Boundary terms in a cluster bound for the spinless t–V model on the chain of linked squares at n = 1/2

Spinless fermions move on an infinite one-dimensional lattice with sites A, B, C and D in each cell. Each cell's bonds, with the far end's cell offset in brackets, are of two types:
  α (in squares): A–B, A–C, B–D, C–D
  β (links): D–A(1)
Coordination numbers are 3 for A and D, and 2 for B and C.

  H = Σ_bonds [−t T_ij + V q_i q_j],

with T_ij = c†_i c_j + h.c. and q_i = n_i − ½. Here t = 1 and V = 3. There are n = 1/2 fermions per site, or 2 per cell, and e is the ground-state energy per site.

Take the cluster A0 B0 C0 D0 A1 B1 C1 D1 A2, with sites numbered 1 to 9 in that order. Sites are named by position, so B1 is site B of cell 1. Which equalities between the means of equivalent operators raise its lower bound on e most, starting from equal weights?

Bounds are rounded outwards (lower ones down, upper ones up). Gaps and percentages come from the printed numbers.

Averaging a ground state over the lattice's symmetries keeps its energy and gives equivalent terms equal means. The equivalent sites are A ~ D and B ~ C. So if a cluster operator h has the same total coefficient, for each type of term, as one cell of H, then 4e = ⟨h⟩, which is at least the lowest level λ of h over all sectors of particle number. Particle–hole symmetry makes a chemical potential unnecessary. A cluster's means refer to the lowest state of h, or to a mixture if there are several. The cluster has the bonds α 12 13 24 34 56 57 68 78, β 45 89. Equal weights give
  h = −0.5(T_12 + T_13 + T_24 + T_34 + T_45 + T_56 + T_57 + T_68 + T_78 + T_89) + 1.5(q_1 q_2 + q_1 q_3 + q_2 q_4 + q_3 q_4 + q_4 q_5 + q_5 q_6 + q_5 q_7 + q_6 q_8 + q_7 q_8 + q_8 q_9),
and e ≥ −1.199582. The largest sector has 126 states. Some of the means that should agree are (uncertified)
  T_12 0.435, T_24 0.310, T_56 0.357, T_68 0.298;
  q_1 q_2 −0.206, q_2 q_4 −0.197, q_5 q_6 −0.206, q_6 q_8 −0.183;
  T_45 0.282, T_89 0.529;
  q_4 q_5 −0.189, q_8 q_9 −0.223.

Upper bounds come from trial states. Uncorrelated sites, filled at random, have energy 0. A Hartree–Fock state in a doubled cell (densities that differ by up to 0.87 on equivalent sites) gives e ≤ −1.165294. A matrix-product state of bond dimension 16 gives e ≤ −1.167148. A gap is the distance from a lower bound to −1.167148, relative to the energy 1.167148 gained over the uncorrelated sites.

If operators F and G are equivalent in the lattice, a multiple of F − G may be added to h, and the best one forces ⟨F⟩ = ⟨G⟩. Below, operators are averaged over the permutations generated by (6 7) and (2 3). For the five types of operator whose means disagree most, among simple ones on up to three orbitals, imposing just the most violated relation gives
  T_89 − T_45, with mean 0.247: e ≥ −1.194095;
  T_12 − T_68, with mean 0.137: e ≥ −1.195137;
  T_48 − T_59, with mean 0.063: e ≥ −1.199095;
  q_4 T_23 − q_1 T_23, with mean 0.049: e ≥ −1.197510;
  q_4 q_5 − q_8 q_9, with mean 0.034: e ≥ −1.195088.
Each step below makes such trials and keeps the best, reoptimizing all coefficients. An arrow is a translation, and ~ another symmetry.
step | F | G | their sites | ⟨F⟩, ⟨G⟩ before | both after | lower bound | its rise as a share of the starting gap
1 | T_89 | T_45 | D1 A2 → D0 A1 | 0.529, 0.282 | 0.374 | −1.194095 | 17%
2 | q_6 q_9 | q_2 q_5 | B1 A2 → B0 A1 | 0.201, 0.163 | 0.177 | −1.183599 | 32%
3 | T_12 | T_24 | A0 B0 ~ B0 D0 | 0.409, 0.278 | 0.337 | −1.180360 | 10%
4 | q_1 q_6 | q_2 q_8 | A0 B1 ~ B0 D1 | 0.186, 0.162 | 0.181 | −1.171584 | 27%
5 | q_5 q_6 | q_1 q_2 | A1 B1 → A0 B0 | −0.202, −0.214 | −0.207 | −1.170529 | 3.3%
6 | q_6 T_23 | q_2 T_67 | B1 B0 C0 ~ B0 B1 C1 | 0.066, 0.051 | 0.057 | −1.168612 | 5.9%
7 | T_68 | T_56 | B1 D1 ~ A1 B1 | 0.345, 0.330 | 0.337 | −1.168473 | 0.4%
8 | q_4 T_67 | q_9 T_67 | D0 B1 C1 ~ A2 B1 C1 | −0.050, −0.054 | −0.051 | −1.168374 | 0.3%
9 | T_12 | T_68 | A0 B0 ~ B1 D1 | 0.340, 0.337 | 0.338 | −1.167905 | 1.4%
10 | q_5 T_69 | q_1 T_25 | A1 B1 A2 → A0 B0 A1 | 0.024, 0.020 | 0.022 | −1.167797 | 0.3%
11 | T_59 | T_48 | A1 A2 ~ D0 D1 | −0.044, −0.052 | −0.048 | −1.167784 | 0.04%

At step 4 the largest mismatch, 0.084 between T_68 and T_56, would have gained 0.001530, against 0.008776 for the one kept. Steps 2, 4, 6, 8, 10 and 11 bring in operators that h did not contain. Rounded to three decimals, the final certificate adds to h
  0.287(T_89 − T_45) + 1.329(q_6 q_9 − q_2 q_5) − 0.497(T_12 − T_24) + 0.44(q_1 q_6 − q_2 q_8) + 2.632(q_5 q_6 − q_1 q_2) − 1.564(q_6 T_23 − q_2 T_67) + 0.782(T_68 − T_56) + 0.417(q_4 T_67 − q_9 T_67) + 1.384(T_12 − T_68) + 0.284(q_5 T_69 − q_1 T_25) + 0.013(T_59 − T_48).
With 0, 1, 2, … fermions the lowest levels are about 3.75, −1.06, −3.15, −4.644, −4.671, −4.671, −4.644, −3.15, −1.06, 3.75. The proved minimum gives e ≥ −4.671227/4 ≥ −1.167807. A separate certificate, not shown, has less rounded coefficients, and its own minimum over all particle numbers gives −1.167784.

Optimizing the weights of H's terms imposes 8 relations and gives −1.168991. Whole families add to that:
family | more relations | lower bound | share of that gap closed
+ q_k T_ij | 29 | −1.167534 | 79%
+ q_i q_j | 7 | −1.168084 | 49%
+ the families on up to two orbitals together | 9 | −1.168025 | 52%
+ the families on up to three orbitals together | 38 | −1.167483 | 82%
The single families' largest mismatches at the optimized weights are q_5 T_23 −0.049 against q_9 T_67 −0.059; q_4 q_8 −0.167 against q_5 q_9 −0.173.
The family T_ij, with two relations, gains next to nothing alone and has no row. The last row took 1 s from a warm start, and the eleven chosen relations reach 99.1% of its gain over their starting point.

Result: −1.167483 ≤ e ≤ −1.167148, a gap of 0.029%. The lower bound comes from adding the families on up to three orbitals together, by a separate certificate that is not shown.